Sharing the kinetic energy among the terms of the potential −0.5/r + 0.5r + r² in four dimensions

In the continuum in four dimensions, H = −∇² + V(r) (ħ = 1, mass ½), with V(r) = −0.5/r + 0.5r + r². Bound the lowest level E for ℓ = 0, ℓ = 2 and ℓ = 4 by splitting H into three one-term problems. Errors, in brackets, are relative to the kinetic energy.

Bounds are rounded outwards (lower ones down, upper ones up), and the scaled levels ε are rounded down. Errors come from the printed numbers.

Give each term a share x of T = −∇². The lowest level of a sum is at least the sum of the lowest levels, which by scaling are 0.25ε/x for −0.5/r, 0.5^(2/3) x^(1/3) ε for 0.5r and √x ε for r². Each ε is the level for coefficients of unit size. It depends on λ, where the centrifugal term is (λ² − ¼)/r². For −1/r, ε = −1/(1 + 2λ)². For r², ε = 2 + 2λ. Validated node counts bound ε from below in the other cases. The best shares make ⟨T⟩ equal in the pieces' own ground states. Next, λ²/r² can have its own shares y, so that a piece's kinetic part is proportional to x(−d²/dr² − 1/(4r²)) + yλ²/r², and its own λ is λ√(y/x). The best y make the pieces agree on ⟨1/r²⟩ too. Moments are uncertified, as is a piece's slack, which is its energy in the true state minus its lowest level. Errors are measured from the middle of the true level's interval.

For ℓ = 0, λ = 1, and the true level has 4.179896 < E < 4.179897, ⟨T⟩ ≈ 2.30 and ⟨1/r²⟩ ≈ 1.19. With ε = −1/9, 2.87209 and 4, equal shares give −0.083 + 1.255 + 2.309, or E ≥ 3.48 (30%), and ⟨T⟩ ≈ 0.250, 1.25 and 3.46. Shares 0.11, 0.134 and 0.756 give −0.2525 + 0.9259 + 3.4779, or E ≥ 4.151 (1.3%), with ⟨T⟩ ≈ 2.30, 2.30 and 2.30, and ⟨1/r²⟩ ≈ 1.53, 1.22 and 1.15. With both kinds of share:
term | x | y | own λ | ε | level | ⟨1/r²⟩ | share of slack
−0.5/r | 0.047 | 0.16 | 1.8451 | −0.0454602 | −0.24181 | 1.19 | 78%
0.5r | 0.13 | 0.14 | 1.0377 | 2.9104 | 0.92878 | 1.20 | 10%
r² | 0.823 | 0.7 | 0.92225 | 3.8445 | 3.48771 | 1.20 | 12%
This sums to E ≥ 4.1746 (0.23%), so y removes 82% of the error. The radial function exp(−½(r/b)²) has ⟨H⟩ ≈ 2/b² − 0.443113/b + 0.66467b + 2b². At b = 0.934 that is 2.29264 − 0.47443 + 0.62080 + 1.74471, so E ≤ 4.1838 (0.17%). The radial function exp(−½(r/b)^1.9) has ⟨H⟩ ≈ 1.8070053/b² − 0.4247724/b + 0.697825b + 2.215935b². At b = 0.887 that is 2.296742 − 0.478887 + 0.618971 + 1.743429, so E ≤ 4.18026 (0.016%).

For ℓ = 2, λ = 3, and the true level has 8.667888 < E < 8.667889, ⟨T⟩ ≈ 4.32 and ⟨1/r²⟩ ≈ 0.362. With ε = −1/49, 4.65816 and 8, equal shares give −0.015 + 2.035 + 4.619, or E ≥ 6.63 (47%), and ⟨T⟩ ≈ 0.0459, 2.03 and 6.93. Shares 0.0344, 0.108 and 0.8576 give −0.1483 + 1.3974 + 7.4085, or E ≥ 8.657 (0.25%), with ⟨T⟩ ≈ 4.31, 4.31 and 4.32, and ⟨1/r²⟩ ≈ 0.411, 0.371 and 0.360. With both kinds of share:
term | x | y | own λ | ε | level | ⟨1/r²⟩
−0.5/r | 0.011 | 0.0407 | 5.7706 | −0.00635799 | −0.144500 | 0.363
0.5r | 0.092 | 0.113 | 3.3248 | 4.91509 | 1.397786 | 0.363
r² | 0.897 | 0.8463 | 2.9140 | 7.82796 | 7.413867 | 0.362
This sums to E ≥ 8.66715 (0.017%), so y removes 93% of the error. The radial function r² exp(−½(r/b)^1.9) has ⟨H⟩ ≈ 3.503031/b² − 0.260321/b + 1.034587b + 4.57015b². At b = 0.901 that is 4.315135 − 0.288925 + 0.932163 + 3.710052, so E ≤ 8.66843 (0.013%).

For ℓ = 4, λ = 5, and the true level has 12.960574 < E < 12.960575, ⟨T⟩ ≈ 6.36 and ⟨1/r²⟩ ≈ 0.213. With ε = −1/121, 6.14867 and 12, equal shares give −0.006 + 2.686 + 6.928, or E ≥ 9.60 (53%), and ⟨T⟩ ≈ 0.0186, 2.69 and 10.4. Shares 0.018, 0.0915 and 0.8905 give −0.114784 + 1.745426 + 11.323957, or E ≥ 12.9545 (0.096%), with ⟨T⟩ ≈ 6.38, 6.36 and 6.36, and ⟨1/r²⟩ ≈ 0.232, 0.217 and 0.212. With both kinds of share:
term | x | y | own λ | ε | level | ⟨1/r²⟩
−0.5/r | 0.0052 | 0.0201 | 9.8303 | −0.0023427 | −0.112630 | 0.213
0.5r | 0.075 | 0.0949 | 5.6244 | 6.57724 | 1.747340 | 0.213
r² | 0.9198 | 0.885 | 4.9045 | 11.809 | 11.325564 | 0.213
This sums to E ≥ 12.96027 (0.0048%), so y removes 95% of the error. The radial function r⁴ exp(−½(r/b)²) has ⟨H⟩ ≈ 6/b² − 0.218095/b + 1.199522b + 6b². At b = 0.971 that is 6.363745 − 0.224609 + 1.164736 + 5.657046, so E ≤ 12.96092 (0.0054%).